A parabolic quantum dot with Rashba coupling

An electron in the continuum plane has H = ½π² + ½r² + ½(σ_xπ_y − σ_yπ_x), with π = p, Pauli matrices σ and ħ = m = e = 1. Enclose E, the lowest level with J = L_z + σ_z/2 = 3/2.

Bounds, including intermediate ones, are rounded outwards (lower ones down, upper ones up). Relative gaps and percentages come from the printed numbers.

With n₊ and n₋ circular quanta, L_z = n₊ − n₋ and the energy is 1 + n₊ + n₋. The coupling raises n₊ while turning ↑ to ↓, with the squared element 0.25(n₊ + 1), and raises n₋ while turning ↓ to ↑, with 0.25(n₋ + 1). The sector is a chain with energies aᵢ and bonds bᵢ from i to i + 1:
i | n₊, n₋, spin | aᵢ | bᵢ²
0 | 1, 0, ↑ | 2 | 0.5
1 | 2, 0, ↓ | 3 | 0.25
2 | 2, 1, ↑ | 4 | 0.75
3 | 3, 1, ↓ | 5 | 0.5
4 | 3, 2, ↑ | 6 | 1
5 | 4, 2, ↓ | 7 | 0.75
6 | 4, 3, ↑ | 8 | 1.25
7 | 5, 3, ↓ | 9 | 1

Read as a gauge field, the coupling costs 0.25, and the diamagnetic inequality gives H ≥ 1 − 0.25 = 0.75.

Cutting the chain gives upper bounds. For lower bounds, Cauchy–Schwarz trades each bond b of the tail for shifts −w and −b²/w of its two sites. If the tail then stays above ε, there are at most as many levels below ε as negative pivots dᵢ = aᵢ − ε − bᵢ²/dᵢ₊₁.

Keep 3 sites, with w alternating between 0.23 and 0.13 from b₂ on. Site 3 becomes 5 − 0.13 − 0.75/0.23 ≥ 1.6091, and site 4 becomes 6 − 0.23 − 0.5/0.13 ≥ 1.9238. Every two sites these rise by 0.91 and 0.077. At ε = 1.6081:
  d₂ = 2.3919 − 0.23 ≈ 2.1619
  d₁ = 1.3919 − 0.25/2.1619 ≈ 1.27626
  d₀ = 0.3919 − 0.5/1.27626 ≈ 0.00013
With no negative pivots, E ≥ 1.6081. The plain cut at ε = 1.6108 has
  d₂ = 2.3892
  d₁ = 1.3892 − 0.25/2.3892 ≈ 1.284562
  d₀ = 0.3892 − 0.5/1.284562 ≈ −0.000038
With one negative pivot, E ≤ 1.6108.

Keep 6 sites, with w alternating between 0.13 and 0.18 from b₅ on. Site 6 becomes 8 − 0.18 − 0.75/0.13 ≥ 2.05076923, and site 7 becomes 9 − 0.13 − 1.25/0.18 ≥ 1.92555555. Every two sites these rise by 0.077 and 0.61. At ε = 1.60820907:
  d₅ = 5.39179093 − 0.13 ≈ 5.2618
  d₄ = 4.39179093 − 1/5.2618 ≈ 4.201742
  d₃ = 3.39179093 − 0.5/4.201742 ≈ 3.2727927
  d₂ = 2.39179093 − 0.75/3.2727927 ≈ 2.16262884
  d₁ = 1.39179093 − 0.25/2.16262884 ≈ 1.276190881
  d₀ = 0.39179093 − 0.5/1.276190881 ≈ 0.0000000095
With no negative pivots, E ≥ 1.60820907. The plain cut at ε = 1.60820919 has
  d₅ = 5.39179081
  d₄ = 4.39179081 − 1/5.3917908 ≈ 4.20632367
  d₃ = 3.39179081 − 0.5/4.20632367 ≈ 3.272922164
  d₂ = 2.39179081 − 0.75/3.272922164 ≈ 2.1626377894
  d₁ = 1.39179081 − 0.25/2.1626377894 ≈ 1.27619123932
  d₀ = 0.39179081 − 0.5/1.27619123932 ≈ −0.00000000050
With one negative pivot, E ≤ 1.60820919.

In exact arithmetic, with gaps relative to the oscillator energy 1:
sites | first w | lower | upper | relative gap | seconds
1 | 0.4 | 1.59 | 2.01 | 0.42 | 0.04
2 | 0.13 | 1.604 | 1.634 | 0.030 | 0.03
3 | 0.23 | 1.6081 | 1.6108 | 0.0027 | 0.04
4 | 0.13 | 1.60819 | 1.60831 | 1.2e-4 | 0.04
5 | 0.2 | 1.6082088 | 1.6082136 | 4.8e-6 | 0.03
6 | 0.13 | 1.60820907 | 1.60820919 | 1.2e-7 | 0.04
8 | 0.13 | 1.60820908551 | 1.60820908557 | 6.0e-11 | 0.04

The eigenstate's weights on sites 0 to 5 are about 0.7549, 0.2318, 0.0124, 8.7e-4, 2.5e-5 and 8.8e-7 (uncertified). They give ⟨σ_z⟩ ≈ 0.535. Second-order perturbation theory from site 0 gives 2 − 0.5/1 ≈ 1.500, which is below the best lower bound by 11% of 1.

The lowest level at six values of J:
J | without the coupling | lower | upper
3/2 | 2 | 1.60820 | 1.60821
1/2 | 1 | 0.77378 | 0.77379
−1/2 | 1 | 0.77378 | 0.77379
−3/2 | 2 | 1.60820 | 1.60821
−5/2 | 3 | 2.47084 | 2.47085
−7/2 | 4 | 3.35078 | 3.35079